# One sum-of-squares proof for a whole range of a parameter: one C–S π bond and two lone pairs of the molecule OC=S

The molecule CH₂OS (SMILES OC=S). It lies in the xy plane. Bond lengths in Å: C–S 1.62. We keep 6 electrons in 4 localized RHF/def2-SVP orbitals, and freeze the other 26. Filled in the mean field: 1 = s(S), 2 = πz(C–S), 3 = p(S). Empty: 4 = πz*(C–S). Only the repulsion integrals that round to at least 30 millihartree in size are kept, and the mean field of the others is included in h.

H = Σ h_pq E_pq + ½ Σ (pq|rs) (E_pq E_rs − δ_qr E_ps), where E_pq = a†_p↑ a_q↑ + a†_p↓ a_q↓. It is defined by these rounded integrals, in units of 10 millihartree, with h_pq = h_qp and (pq|rs) = (qp|rs) = (rs|pq). Any others are zero.
h11 = −281, h22 = −231, h33 = −240, h44 = −175, h24 = 27
(11|11) = 55, (11|22) = 39, (11|33) = 45, (11|44) = 31, (22|22) = 42, (22|33) = 38, (22|44) = 38, (33|33) = 46, (33|44) = 32, (44|44) = 47
(12|12) = 6, (13|13) = 9, (14|14) = 3, (24|24) = 10
(11|24) = −10, (33|24) = −6, (44|24) = 8
(12|14) = −4

Bounds in tables are rounded outwards, and gaps and percentages come from the printed numbers. Means, estimates and other approximate numbers below are rounded one at a time, so a list of them can miss its exact total in the last digit, and one that shows as zero may just be small.

Write E12 for E_pq with p = 1 and q = 2, n1 = E11, T12 = E12 + E21 and d1 = n1 (n1 − 1)/2. Consider H + λW for 0 ≤ λ ≤ 1, with
W = −601 − 73 n1 − 41 n2 − 37 n3 + 14 n4 − T24 − H
At λ = 1 this replaces H by its spin-averaged Fock operator, with a constant that keeps the mean-field energy fixed. Perturbation theory follows this path backwards, starting at λ = 1 and switching the correlation on. Let E(λ) be the lowest energy of 6 electrons in a singlet with the symmetry of the configurations below, which H and W don't connect to any others. Bounds on a grid of values give only the chords between them. The aim is a curved lower bound for every λ at once, by interpolating between sums of squares for the two ends.

## The matrices

Use these orthogonal configurations, where |2↑2↓⟩ means a†_1↑ a†_1↓ a†_2↑ a†_3↑ a†_3↓ a†_4↓ acting on the vacuum, and so on:
φ1 = |2220⟩
φ2 = |2202⟩
φ3 = |2↑2↓⟩ − |2↓2↑⟩
φ4 = |2022⟩
φ5 = |0222⟩
Their squared norms form the diagonal matrix G = (1, 1, 2, 1, 1). Measure all energies from −903. The lower triangle of ⟨φi|H + 903|φj⟩, which we now call H, is
φ1: 0
φ2: 0, 67
φ3: −2, 0, 74
φ4: 10, 0, 14, 67
φ5: 3, 9, 8, 6, 158
and that of ⟨φi|W|φj⟩ is
φ1: 0
φ2: 0, 35
φ3: 0, 0, 36
φ4: −10, 0, −16, 43
φ5: −3, −9, −8, −6, 16

## Upper bounds

Any fixed vector x of coefficients has an energy that is linear in λ, and so gives an upper bound for every λ. Diagonalize numerically at the start, the middle and the end, and scale and round each ground state:
x = (50, 0, 3, −8, −1) gives E(λ) ≤ (−4412 + 12112 λ)/2583 ≈ −1.71 + 4.69 λ
x = (100, 0, 3, −6, −1) gives E(λ) ≤ (−11044 + 15040 λ)/10055 ≈ −1.10 + 1.50 λ
x = (50, 0, 1, 0, 0) gives E(λ) ≤ (−126 + 36 λ)/2502 ≈ −0.05 + 0.01 λ

## The two ends, and the chord

A symmetric matrix is a sum of squares if Gaussian elimination meets only positive pivots, since each step completes one square. Take energies just under the computed ones at the ends, and lower them by small margins that are chosen later:
M = H + 1.74 G has pivots of about 1.7, 69, 75, 2.6 and 64.
N = H + W + 0.06 G has pivots of about 0.060, 102, 43, 110 and 174.
So (1 − λ) M + λ N is a sum of squares too, and E(λ) ≥ −1.74 + 1.68 λ. This says that E is concave. At λ = ½ the chord is about 0.55 below the upper bound, with both rounded outwards as in the table at the end, so there may be room to add κ λ(1 − λ), with κ up to about 2.20.

## Adding a curvature

Multiplying the linear terms by (1 − λ) + λ = 1 gives
(1 − λ) M + λ N − κ λ(1 − λ) G = (1 − λ)² M + λ² N + λ(1 − λ)(M + N − κG).
So it is enough that M + N − κG be positive. But M + N is twice the matrix at λ = ½, measured from the chord, so this allows only about half the room. Here and below, we find the largest κ that works by diagonalizing numerically, and round it down. With κ = 1.09 its pivots are about 0.71, 170, 163, 8.2 and 50.

## Interpolating inside the squares

The other half is lost because (1 − λ)² M + λ² N doesn't vanish on the ground state at λ. Let A and B be the square roots (G^(−½) M G^(−½))^½ G^½ and (G^(−½) N G^(−½))^½ G^½, so that AᵀA = M and BᵀB = N. A nearly annihilates the first ground state and B the last, so if those states are similar, A and B map a state in between to nearly opposite vectors, and C = (1 − λ) A + λ B nearly annihilates it. For any A and B, the matrix above equals
CᵀC + (1 − λ)² (M − AᵀA) + λ² (N − BᵀB) + λ(1 − λ)(M + N − AᵀB − BᵀA − κG).
To leave room for rounding them to one decimal, use M − 0.02 G and N − 0.02 G under the square roots, and multiply A by 0.9 and B by 0.97. Those multiples of G are the margins. To find them and the two factors, we back off in small steps until M − AᵀA and N − BᵀB are positive. We keep the first choice that works, which need not give the best bound. The rows of A are then
(0.3, 0, −0.5, 1.1, 0.2)
(0, 7.5, 0, 0, 0.4)
(−0.3, 0, 7.8, 0.6, 0.3)
(1.1, 0, 0.9, 7.3, 0.2)
(0.2, 0.4, 0.4, 0.2, 11.4)
and those of B are
(0.1, 0, −0.3, 0, 0)
(0, 9.8, 0, 0, 0)
(−0.2, 0, 10.2, −0.1, 0)
(0, 0, −0.1, 10.2, 0)
(0, 0, 0, 0, 12.8)

M − AᵀA has pivots of about 0.31, 12, 14, 0.60 and 20, and N − BᵀB of about 0.010, 6.0, 5.5, 6.0 and 10. The lower triangle of M + N − AᵀB − BᵀA is
φ1: 1.62
φ2: 0, 23.8
φ3: 0.87, 0, 28.36
φ4: −1.24, 0, −1.46, 30
φ5: 0.48, −0.04, −0.1, 1.43, 41.96
Subtracting κG with κ = 1.53 leaves pivots of about 0.090, 22, 17, 4.8 and 11. That is 70% of the room.

## Result

All the pivots' signs were checked in exact arithmetic, so for every λ from 0 to 1 it is proved that, measured from −903,
E(λ) ≥ −1.74 + 1.68 λ + 1.53 λ(1 − λ).
The table compares this with the best of the three upper bounds, and with diagonalizing in floating point, which isn't part of the proof.

| λ | chord | lower bound | upper bound | computed E |
| --- | --- | --- | --- | --- |
| 0 | −1.74 | −1.74 | −1.70 | −1.71 |
| 0.25 | −1.32 | −1.04 | −0.72 | −0.85 |
| 0.5 | −0.90 | −0.52 | −0.35 | −0.35 |
| 0.75 | −0.48 | −0.20 | −0.03 | −0.11 |
| 1 | −0.06 | −0.06 | −0.03 | −0.04 |

# The same method for one C–H σ bond and one lone pair of oxirane

Oxirane (C₂H₄O, SMILES C1CO1, with its heavy atoms numbered from the left). Bond lengths in Å: C2–H7 1.08. We keep 4 electrons in 3 localized RHF/6-31G* orbitals, and freeze the other 20. Filled in the mean field: 1 = σ(C2–H7), 2 = p(O). Empty: 3 = σ*(C2–H7). Only the repulsion integrals that round to at least 20 millihartree in size are kept, and the mean field of the others is included in h.

H = Σ h_pq E_pq + ½ Σ (pq|rs) (E_pq E_rs − δ_qr E_ps), where E_pq = a†_p↑ a_q↑ + a†_p↓ a_q↓. It is defined by these rounded integrals, in units of 5 millihartree, with h_pq = h_qp and (pq|rs) = (qp|rs) = (rs|pq). Any others are zero.
h11 = −395, h22 = −367, h33 = −214, h12 = 11, h13 = −17, h23 = 1
(11|11) = 142, (11|22) = 57, (11|33) = 129, (22|22) = 152, (22|33) = 58, (33|33) = 128
(13|13) = 31
(11|23) = −5, (22|13) = 9, (22|23) = 9, (33|23) = −5

Consider H + λW for 0 ≤ λ ≤ 1, with
W = −522 − 139 n1 − 101 n2 + 129 n3 + 11 T12 + T13 − H
At λ = 1 this replaces H by its spin-averaged Fock operator, with a constant that keeps the mean-field energy fixed. Perturbation theory follows this path backwards, starting at λ = 1 and switching the correlation on. Let E(λ) be the lowest energy of 4 electrons in a singlet.

## The matrices

Use these orthogonal configurations, where |2↑↓⟩ means a†_1↑ a†_1↓ a†_2↑ a†_3↓ acting on the vacuum, and so on:
φ1 = |220⟩
φ2 = |2↑↓⟩ − |2↓↑⟩
φ3 = |202⟩
φ4 = |↑2↓⟩ − |↓2↑⟩
φ5 = |↑↓2⟩ − |↓↑2⟩
φ6 = |022⟩
Their squared norms form the diagonal matrix G = (1, 2, 1, 2, 2, 1). Measure all energies from −1002. The lower triangle of ⟨φi|H + 1002|φj⟩, which we now call H, is
φ1: 0
φ2: 0, 344
φ3: 0, −28, 508
φ4: 2, −22, 0, 402
φ5: 0, 16, 22, 0, 680
φ6: 31, 0, 0, 2, 22, 352
The nonzero elements of ⟨φi|W|φj⟩, with i ≥ j, are
W22 = 116, W32 = 28, W33 = −48, W44 = 134, W52 = −18, W55 = 316, W61 = −31, W66 = 184

## Upper bounds

Diagonalize numerically at the start, the middle and the end, and scale and round each ground state:
x = (100, 0, 0, 0, 0, −9) gives E(λ) ≤ (−27288 + 70704 λ)/10081 ≈ −2.71 + 7.01 λ
x = (100, 0, 0, 0, 0, −3) gives E(λ) ≤ (−15432 + 20256 λ)/10009 ≈ −1.54 + 2.02 λ
x = (1, 0, 0, 0, 0, 0) gives E(λ) ≤ 0

## The two ends, and the chord

Take energies just under the computed ones at the ends, and lower them by small margins that are chosen later:
M = H + 2.75 G has pivots of about 2.8, 350, 509, 405, 684 and 3.5.
N = H + W + 0.03 G has pivots of about 0.030, 460, 460, 402, 995 and 536.
So (1 − λ) M + λ N is a sum of squares too, and E(λ) ≥ −2.75 + 2.72 λ. At λ = ½ the chord is about 0.87 below the upper bound, with both rounded outwards as in the table at the end, so there may be room to add κ λ(1 − λ), with κ up to about 3.48.

## Adding a curvature

Multiplying the linear terms by (1 − λ) + λ = 1 gives
(1 − λ) M + λ N − κ λ(1 − λ) G = (1 − λ)² M + λ² N + λ(1 − λ)(M + N − κG).
So it is enough that M + N − κG be positive. With κ = 1.68 its pivots are about 1.1, 806, 968, 923, 1676 and 1.5.

## Interpolating inside the squares

Let A and B be the square roots (G^(−½) M G^(−½))^½ G^½ and (G^(−½) N G^(−½))^½ G^½, so that AᵀA = M and BᵀB = N.
To leave room for rounding them to one decimal, use M − 0.02 G and N − 0.02 G under the square roots, and multiply A by 0.94 and B by 0.97. The rows of A are then
(0.2, 0, 0, 0.1, 0, 1.5)
(0, 17.5, −0.5, −0.5, 0.3, 0)
(0, −0.7, 21.2, 0, 0.5, 0)
(0.1, −0.5, 0, 19, 0, 0)
(0, 0.3, 0.4, 0, 24.6, 0.4)
(1.5, 0, 0, 0.1, 0.6, 17.6)
and those of B are
(0, 0, 0, 0.1, 0, 0)
(0, 20.8, 0, −0.5, 0, 0)
(0, 0, 20.8, 0, 0.5, 0)
(0.1, −0.5, 0, 22.5, 0, 0)
(0, 0, 0.3, 0, 30.6, 0.3)
(0, 0, 0, 0, 0.5, 22.5)

M − AᵀA has pivots of about 0.45, 42, 60, 46, 77 and 0.11, and N − BᵀB of about 0.020, 27, 27, 26, 59 and 29. The lower triangle of M + N − AᵀB − BᵀA is
φ1: 2.76
φ2: 0.1, 81.06
φ3: 0, −3.13, 88.62
φ4: −0.17, −4.1, −0.25, 88.04
φ5: −0.75, −1.07, 3.38, 0.1, 174.94
φ6: −2.75, −0.09, −0.24, 1.6, 2.08, 98.54
Subtracting κG with κ = 2.67 leaves pivots of about 0.090, 76, 86, 82, 163 and 8.9. That is 77% of the room.

## Result

All the pivots' signs were checked in exact arithmetic, so for every λ from 0 to 1 it is proved that, measured from −1002,
E(λ) ≥ −2.75 + 2.72 λ + 2.67 λ(1 − λ).
The table compares this with the best of the three upper bounds, and with diagonalizing in floating point, which isn't part of the proof.

| λ | chord | lower bound | upper bound | computed E |
| --- | --- | --- | --- | --- |
| 0 | −2.75 | −2.75 | −2.70 | −2.72 |
| 0.25 | −2.07 | −1.57 | −1.03 | −1.36 |
| 0.5 | −1.39 | −0.73 | −0.52 | −0.55 |
| 0.75 | −0.71 | −0.21 | −0.02 | −0.13 |
| 1 | −0.03 | −0.03 | 0.00 | −0.01 |

# The same method for one C–H σ bond and one lone pair of oxirane with its C2–H7 bond stretched to 1.50 Å

Oxirane (C₂H₄O, SMILES C1CO1, with its heavy atoms numbered from the left), with its C2–H7 bond stretched from 1.08 to 1.50 Å. We keep 4 electrons in 3 localized RHF/6-31G* orbitals, and freeze the other 20. Filled in the mean field: 1 = σ(C2–H7), 2 = p(O). Empty: 3 = σ*(C2–H7). Only the repulsion integrals that round to at least 20 millihartree in size are kept, and the mean field of the others is included in h.

H = Σ h_pq E_pq + ½ Σ (pq|rs) (E_pq E_rs − δ_qr E_ps), where E_pq = a†_p↑ a_q↑ + a†_p↓ a_q↓. It is defined by these rounded integrals, in units of 5 millihartree, with h_pq = h_qp and (pq|rs) = (qp|rs) = (rs|pq). Any others are zero.
h11 = −328, h22 = −360, h33 = −240, h12 = 12, h13 = −22, h23 = −4
(11|11) = 114, (11|22) = 53, (11|33) = 110, (22|22) = 150, (22|33) = 57, (33|33) = 115
(13|13) = 32
(11|23) = −6, (22|13) = 11, (22|23) = 13, (33|23) = −6
(12|13) = −4

Consider H + λW for 0 ≤ λ ≤ 1, with
W = −476 − 108 n1 − 104 n2 + 62 n3 + 12 T12 + T23 − H
At λ = 1 this replaces H by its spin-averaged Fock operator, with a constant that keeps the mean-field energy fixed. Perturbation theory follows this path backwards, starting at λ = 1 and switching the correlation on. Let E(λ) be the lowest energy of 4 electrons in a singlet.

## The matrices

Use these orthogonal configurations, where |2↑↓⟩ means a†_1↑ a†_1↓ a†_2↑ a†_3↓ acting on the vacuum, and so on:
φ1 = |220⟩
φ2 = |2↑↓⟩ − |2↓↑⟩
φ3 = |202⟩
φ4 = |↑2↓⟩ − |↓2↑⟩
φ5 = |↑↓2⟩ − |↓↑2⟩
φ6 = |022⟩
Their squared norms form the diagonal matrix G = (1, 2, 1, 2, 2, 1). Measure all energies from −900. The lower triangle of ⟨φi|H + 900|φj⟩, which we now call H, is
φ1: 0
φ2: 2, 218
φ3: 0, −36, 369
φ4: 0, −24, 0, 248
φ5: 0, 22, 24, −10, 404
φ6: 32, 8, 0, 0, 24, 193
and that of ⟨φi|W|φj⟩ is
φ1: 0
φ2: 0, 114
φ3: 0, 38, −37
φ4: 0, 0, 0, 92
φ5: 0, −22, 0, 8, 268
φ6: −32, −8, 0, 0, 0, 147

## Upper bounds

Diagonalize numerically at the start, the middle and the end, and scale and round each ground state:
x = (100, 0, 0, 0, 1, −16) gives E(λ) ≤ (−53356 + 140300 λ)/10258 ≈ −5.20 + 13.68 λ
x = (50, 0, 0, 0, 0, −3) gives E(λ) ≤ (−7863 + 10923 λ)/2509 ≈ −3.13 + 4.35 λ
x = (1, 0, 0, 0, 0, 0) gives E(λ) ≤ 0

## The two ends, and the chord

Take energies just under the computed ones at the ends, and lower them by small margins that are chosen later:
M = H + 5.23 G has pivots of about 5.2, 228, 369, 256, 410 and 0.90.
N = H + W + 0.04 G has pivots of about 0.040, 232, 332, 338, 670 and 339.
So (1 − λ) M + λ N is a sum of squares too, and E(λ) ≥ −5.23 + 5.19 λ. At λ = ½ the chord is about 1.69 below the upper bound, with both rounded outwards as in the table at the end, so there may be room to add κ λ(1 − λ), with κ up to about 6.76.

## Adding a curvature

Multiplying the linear terms by (1 − λ) + λ = 1 gives
(1 − λ) M + λ N − κ λ(1 − λ) G = (1 − λ)² M + λ² N + λ(1 − λ)(M + N − κG).
So it is enough that M + N − κG be positive. With κ = 3.32 its pivots are about 2.0, 546, 701, 588, 1075 and 1.3.

## Interpolating inside the squares

Let A and B be the square roots (G^(−½) M G^(−½))^½ G^½ and (G^(−½) N G^(−½))^½ G^½, so that AᵀA = M and BᵀB = N.
To leave room for rounding them to one decimal, use M − 0.02 G and N − 0.02 G under the square roots, and multiply A by 0.97 and B by 0.97. The rows of A are then
(0.4, 0.1, 0, 0, −0.1, 2.2)
(0.1, 14.6, −0.8, −0.7, 0.6, 0.2)
(0, −1.2, 18.7, 0, 0.7, 0)
(0, −0.7, 0, 15.6, −0.3, 0)
(−0.1, 0.6, 0.5, −0.3, 19.7, 0.6)
(2.2, 0.3, 0, 0, 0.8, 13.5)
and those of B are
(0.1, 0.1, 0, 0, 0, 0)
(0.1, 17.7, 0, −0.6, 0, 0)
(0, 0.1, 17.7, 0, 0.6, 0)
(0, −0.6, 0, 17.9, 0, 0)
(0, 0, 0.5, 0, 25.1, 0.4)
(0, 0, 0, 0, 0.6, 17.9)

M − AᵀA has pivots of about 0.21, 13, 23, 14, 24 and 0.45, and N − BᵀB of about 0.020, 16, 18, 18, 41 and 19. The lower triangle of M + N − AᵀB − BᵀA is
φ1: 5.17
φ2: 0.72, 43.08
φ3: 0.13, −0.77, 43.79
φ4: 0.13, −4.96, −0.33, 39.22
φ5: 1.14, −3.38, 1.99, 1.26, 95.8
φ6: −7.58, −1.37, −0.5, 0.24, 2.64, 54.49
Subtracting κG with κ = 3.99 leaves pivots of about 1.2, 35, 40, 30, 86 and 0.19. That is 59% of the room.

## Result

All the pivots' signs were checked in exact arithmetic, so for every λ from 0 to 1 it is proved that, measured from −900,
E(λ) ≥ −5.23 + 5.19 λ + 3.99 λ(1 − λ).
The table compares this with the best of the three upper bounds, and with diagonalizing in floating point, which isn't part of the proof.

| λ | chord | lower bound | upper bound | computed E |
| --- | --- | --- | --- | --- |
| 0 | −5.23 | −5.23 | −5.20 | −5.21 |
| 0.25 | −3.94 | −3.19 | −2.04 | −2.50 |
| 0.5 | −2.64 | −1.64 | −0.95 | −0.97 |
| 0.75 | −1.34 | −0.59 | 0.00 | −0.22 |
| 1 | −0.04 | −0.04 | 0.00 | −0.01 |

# The same method for one C–H σ bond and one lone pair of oxirane with its C2–H7 bond stretched to 2.20 Å

Oxirane (C₂H₄O, SMILES C1CO1, with its heavy atoms numbered from the left), with its C2–H7 bond stretched from 1.08 to 2.20 Å. We keep 4 electrons in 3 localized RHF/6-31G* orbitals, and freeze the other 20. Filled in the mean field: 1 = σ(C2–H7), 2 = p(O). Empty: 3 = σ*(C2–H7). Only the repulsion integrals that round to at least 20 millihartree in size are kept, and the mean field of the others is included in h.

H = Σ h_pq E_pq + ½ Σ (pq|rs) (E_pq E_rs − δ_qr E_ps), where E_pq = a†_p↑ a_q↑ + a†_p↓ a_q↓. It is defined by these rounded integrals, in units of 5 millihartree, with h_pq = h_qp and (pq|rs) = (qp|rs) = (rs|pq). Any others are zero.
h11 = −261, h22 = −351, h33 = −236, h12 = 13, h13 = −28, h23 = −10
(11|11) = 89, (11|22) = 48, (11|33) = 89, (22|22) = 147, (22|33) = 59, (33|33) = 97
(13|13) = 33, (23|23) = 6
(11|23) = −7, (22|13) = 14, (22|23) = 19, (33|13) = 4, (33|23) = −7
(12|13) = −6

Consider H + λW for 0 ≤ λ ≤ 1, with
W = −428 − 76 n1 − 108 n2 + 21 n3 + 13 T12 + T23 − H
At λ = 1 this replaces H by its spin-averaged Fock operator, with a constant that keeps the mean-field energy fixed. Perturbation theory follows this path backwards, starting at λ = 1 and switching the correlation on. Let E(λ) be the lowest energy of 4 electrons in a singlet.

## The matrices

Use these orthogonal configurations, where |2↑↓⟩ means a†_1↑ a†_1↓ a†_2↑ a†_3↓ acting on the vacuum, and so on:
φ1 = |220⟩
φ2 = |2↑↓⟩ − |2↓↑⟩
φ3 = |202⟩
φ4 = |↑2↓⟩ − |↓2↑⟩
φ5 = |↑↓2⟩ − |↓↑2⟩
φ6 = |022⟩
Their squared norms form the diagonal matrix G = (1, 2, 1, 2, 2, 1). Measure all energies from −796. The lower triangle of ⟨φi|H + 796|φj⟩, which we now call H, is
φ1: 0
φ2: 2, 164
φ3: 6, −50, 278
φ4: 0, −26, 0, 148
φ5: 0, 20, 26, −14, 228
φ6: 33, 12, 0, 8, 26, 90
and that of ⟨φi|W|φj⟩ is
φ1: 0
φ2: 0, 94
φ3: −6, 52, −20
φ4: 0, 0, 0, 46
φ5: 0, −20, 0, 12, 224
φ6: −33, −12, 0, −8, 0, 104

## Upper bounds

Diagonalize numerically at the start, the middle and the end, and scale and round each ground state:
x = (50, 0, −1, 1, 2, −17) gives E(λ) ≤ (−31552 + 87998 λ)/2800 ≈ −11.27 + 31.43 λ
x = (100, −1, −1, 0, 1, −12) gives E(λ) ≤ (−67698 + 95530 λ)/10149 ≈ −6.67 + 9.41 λ
x = (1, 0, 0, 0, 0, 0) gives E(λ) ≤ 0

## The two ends, and the chord

Take energies just under the computed ones at the ends, and lower them by small margins that are chosen later:
M = H + 11.31 G has pivots of about 11, 186, 272, 167, 244 and 0.33.
N = H + W + 0.04 G has pivots of about 0.040, 158, 258, 190, 449 and 193.
So (1 − λ) M + λ N is a sum of squares too, and E(λ) ≥ −11.31 + 11.27 λ. At λ = ½ the chord is about 3.72 below the upper bound, with both rounded outwards as in the table at the end, so there may be room to add κ λ(1 − λ), with κ up to about 14.88.

## Adding a curvature

Multiplying the linear terms by (1 − λ) + λ = 1 gives
(1 − λ) M + λ N − κ λ(1 − λ) G = (1 − λ)² M + λ² N + λ(1 − λ)(M + N − κG).
So it is enough that M + N − κG be positive. With κ = 7.4 its pivots are about 4.0, 426, 524, 343, 681 and 0.72.

## Interpolating inside the squares

Let A and B be the square roots (G^(−½) M G^(−½))^½ G^½ and (G^(−½) N G^(−½))^½ G^½, so that AᵀA = M and BᵀB = N.
To leave room for rounding them to one decimal, use M − 0.03 G and N − 0.02 G under the square roots, and multiply A by 0.9 and B by 0.97. The rows of A are then
(1, 0.1, 0.3, −0.1, −0.3, 2.8)
(0.1, 12.1, −1.2, −0.9, 0.6, 0.4)
(0.3, −1.7, 15.2, 0, 0.9, 0)
(−0.1, −0.9, 0, 11.7, −0.4, 0.3)
(−0.2, 0.6, 0.6, −0.4, 14.1, 0.8)
(2.8, 0.5, 0, 0.5, 1.2, 8.6)
and those of B are
(0.1, 0.2, 0, 0, 0, 0)
(0.1, 15.6, 0.1, −0.8, 0, 0)
(0, 0.1, 15.6, 0, 0.8, 0)
(0, −0.8, 0, 13.5, −0.1, 0)
(0, 0, 0.6, −0.1, 20.6, 0.6)
(0, 0, 0, 0, 0.9, 13.5)

M − AᵀA has pivots of about 2.3, 36, 53, 32, 47 and 0.050, and N − BᵀB of about 0.020, 5.2, 14, 7.1, 26 and 11. The lower triangle of M + N − AᵀB − BᵀA is
φ1: 11.13
φ2: 0.91, 66.04
φ3: 1.52, −5.91, 72.63
φ4: 1.51, −6.69, −0.57, 47.28
φ5: 1.32, −1.25, 4.92, 0.25, 118.1
φ6: −5, −1.67, −0.88, −2.16, 3.15, 62.19
Subtracting κG with κ = 10.48 leaves pivots of about 0.65, 44, 57, 20, 94 and 0.97. That is 70% of the room.

## Result

All the pivots' signs were checked in exact arithmetic, so for every λ from 0 to 1 it is proved that, measured from −796,
E(λ) ≥ −11.31 + 11.27 λ + 10.48 λ(1 − λ).
The table compares this with the best of the three upper bounds, and with diagonalizing in floating point, which isn't part of the proof.

| λ | chord | lower bound | upper bound | computed E |
| --- | --- | --- | --- | --- |
| 0 | −11.31 | −11.31 | −11.26 | −11.28 |
| 0.25 | −8.50 | −6.53 | −4.31 | −5.26 |
| 0.5 | −5.68 | −3.06 | −1.96 | −1.97 |
| 0.75 | −2.86 | −0.90 | 0.00 | −0.43 |
| 1 | −0.04 | −0.04 | 0.00 | −0.02 |